Order of two Bloch levels at X in a tetragonal lattice with space group P4₃

A particle in the infinite continuum has H = −∇² + V, with

V = 0.3 C₁ − 0.1 C₂
C₁ = sin x cos z − sin y sin z
C₂ = sin(x + y) sin z − sin(x − y) cos z

The coordinates are the phases bᵢ·r of the cell's reciprocal basis, so ∇² = ∂x² + ∂y² + 0.25∂z², with energies in units of ħ²b₁²/2m. Reciprocal vectors G = (h, j, l) have integer entries, and |G|² = h² + j² + 0.25l².

At Bloch vector k = (1/2, 0, 0), sector A is odd under (x, y, z) → (−x, −y, z + π). Sector B is even under (−x, −y, z + π). Bound their lowest levels, E_A and E_B, and Δ = E_B − E_A.

Bounds are rounded outwards (lower ones down, upper ones up), and each term in a sum's upper bound is rounded up. Percentages, and bounds on Δ for this V, come from the printed numbers.

Term by term V ≥ −(0.3×2 + 0.1×2) = −0.8, and subdividing the cell proves V ≥ v = −0.469.

Sector A has symmetrized waves of kinetic energy 0.25, 0.5, 0.5, …, of which eight are needed.

function | kinetic energy t | mean square
f₁ = sin(x/2) | 0.25 | 1/2
f₂ = cos(x/2) cos z | 0.5 | 1/4
f₃ = cos(x/2 + y) sin z | 1.5 | 1/4
f₄ = cos(x/2 − y) cos z | 1.5 | 1/4
f₅ = cos(x/2 − y) sin z | 1.5 | 1/4
f₆ = cos(3x/2) cos z | 2.5 | 1/4
f₇ = cos(3x/2 + y) sin z | 3.5 | 1/4
f₈ = cos(3x/2 − y) cos z | 3.5 | 1/4

C₁f₁ = (1/2) f₂ + (1/2) f₃ − (1/2) f₅ − (1/2) f₆
C₂f₁ = (1/2) f₃ − (1/2) f₄ − (1/2) f₇ + (1/2) f₈
Vf₁ = 0.15 f₂ + 0.1 f₃ + 0.05 f₄ − 0.15 f₅ − 0.15 f₆ + 0.05 f₇ − 0.05 f₈

So f₁ has energy θ = 0.25, and squared couplings (after normalization) w₂ = 0.15²/2 = 0.01125, w₃ = 0.1²/2 = 0.005, w₄ = 0.05²/2 = 0.00125, w₅ = 0.15²/2 = 0.01125, w₆ = 0.15²/2 = 0.01125, w₇ = 0.05²/2 = 0.00125 and w₈ = 0.05²/2 = 0.00125. Orthogonal to f₁, H ≥ t + v ≥ 0.5 − 0.469 = 0.031. By the Schur complement, any E below 0.031 with Σ w/(t + v − E) ≤ θ − E is a lower bound. At E = −0.02 the sum is 0.01125/0.051 + 0.0175/1.051 + 0.01125/2.051 + 0.0025/3.051 ≤ 0.221 + 0.017 + 0.006 + 0.001 = 0.245, and θ − E = 0.27, so E_A ≥ −0.02. Temple's inequality gives nothing from f₁, since 0.031, the bound on the sector's second level, doesn't exceed θ. V averages 0 in f₂, so f₁ + u f₂ has energy (0.25 + 0.15 u + 0.25 u²)/(1 + 0.5 u²), and u = −0.52 gives E_A ≤ 0.22.

Sector B starts at t = 0.25, 0.5, 0.5, …, of which eight are needed.

function | t | mean square
g₁ = cos(x/2) | 0.25 | 1/2
g₂ = sin(x/2) cos z | 0.5 | 1/4
g₃ = sin(x/2 + y) sin z | 1.5 | 1/4
g₄ = sin(x/2 − y) sin z | 1.5 | 1/4
g₅ = sin(x/2 − y) cos z | 1.5 | 1/4
g₆ = sin(3x/2) cos z | 2.5 | 1/4
g₇ = sin(3x/2 + y) sin z | 3.5 | 1/4
g₈ = sin(3x/2 − y) cos z | 3.5 | 1/4

C₁g₁ = (1/2) g₂ − (1/2) g₃ + (1/2) g₄ + (1/2) g₆
C₂g₁ = (1/2) g₃ − (1/2) g₅ + (1/2) g₇ − (1/2) g₈
Vg₁ = 0.15 g₂ − 0.2 g₃ + 0.15 g₄ + 0.05 g₅ + 0.15 g₆ − 0.05 g₇ + 0.05 g₈

Here θ = 0.25, and w₂ = 0.15²/2 = 0.01125, w₃ = 0.2²/2 = 0.02, w₄ = 0.15²/2 = 0.01125, w₅ = 0.05²/2 = 0.00125, w₆ = 0.15²/2 = 0.01125, w₇ = 0.05²/2 = 0.00125 and w₈ = 0.05²/2 = 0.00125. E must stay below 0.5 − 0.469 = 0.031. At E = −0.02 the sum is 0.01125/0.051 + 0.0325/1.051 + 0.01125/2.051 + 0.0025/3.051 ≤ 0.221 + 0.031 + 0.006 + 0.001 = 0.259, and θ − E = 0.27, so E_B ≥ −0.02. Temple fails, as 0.031 ≤ θ. V averages 0 in g₂, so g₁ + u g₂ has energy (0.25 + 0.15 u + 0.25 u²)/(1 + 0.5 u²), and u = −0.52 gives E_B ≤ 0.22.

So far −0.24 ≤ Δ ≤ 0.24, which leaves the order open. Now let P project on a sector's n functions of least kinetic energy, listed above or not. Ritz's upper bound ignores the rest. Schur's lower bound keeps the couplings to them, but lowers V to −0.469 among them. Aronszajn's lowers W = V + 0.469 ≥ 0 to WP(PWP)⁻¹PW, and also bounds the second level, which Temple's inequality needs.

sector | n | Ritz (upper) | Schur | Aronszajn | Temple | (upper − best lower)/splitting | time
A | 1 | 0.25 | −0.02 | 0.00 | no bound | 2690% | 4 ms
A | 3 | 0.212 | 0.182 | 0.184 | 0.045 | 301% | 4 ms
A | 7 | 0.211 | 0.183 | 0.185 | 0.070 | 280% | 4 ms
A | 16 | 0.1968 | 0.1899 | 0.1902 | 0.1406 | 71% | 4 ms
A | 40 | 0.191301 | 0.191271 | 0.191271 | 0.190684 | 0.32% | 9 ms
A | 95 | 0.1912750 | 0.1912737 | 0.1912737 | 0.1912371 | 0.014% | 23 ms
A | 222 | 0.19127381 | 0.19127380 | 0.19127380 | 0.19127376 | 0.00011% | 0.1 s
B | 1 | 0.25 | −0.02 | 0.00 | no bound | 2690% | 4 ms
B | 3 | 0.212 | 0.168 | 0.172 | 0.011 | 430% | 4 ms
B | 7 | 0.211 | 0.169 | 0.173 | 0.036 | 409% | 5 ms
B | 16 | 0.1876 | 0.1807 | 0.1809 | 0.1368 | 72% | 6 ms
B | 40 | 0.182027 | 0.181976 | 0.181977 | 0.181129 | 0.54% | 10 ms
B | 95 | 0.1819821 | 0.1819807 | 0.1819807 | 0.1819460 | 0.015% | 25 ms
B | 222 | 0.18198083 | 0.18198082 | 0.18198082 | 0.18198079 | 0.00011% | 0.1 s

Hence −0.00929299 ≤ Δ ≤ −0.00929297, and B is lower. Among all the levels at this k (uncertified), E_A is band 2 and E_B is band 1.

First-order perturbation theory gives Δ = 0, missing the splitting. Second order gives 0.25 − 0.01125/0.25 − 0.0175/1.25 − 0.01125/2.25 − 0.0025/3.25 ≈ 0.1852 for A, which is provably too low, by about 65% of |Δ|. For B it gives 0.25 − 0.01125/0.25 − 0.0325/1.25 − 0.01125/2.25 − 0.0025/3.25 ≈ 0.1732, which is provably too low, by about 94% of |Δ|.

With λV in place of V, the two unrounded second-order sums predict Δ ≈ −0.012 λ².

λ | predicted | certified Δ
−1 | −0.0120 | [−0.00930, −0.00929]
0.25 | −0.000750 | [−0.000735, −0.000734]
0.5 | −0.00300 | [−0.00278, −0.00277]
1 | −0.0120 | [−0.00930, −0.00929]
2 | −0.0480 | [−0.0252, −0.0251]
4 | −0.192 | [−0.0541, −0.0540]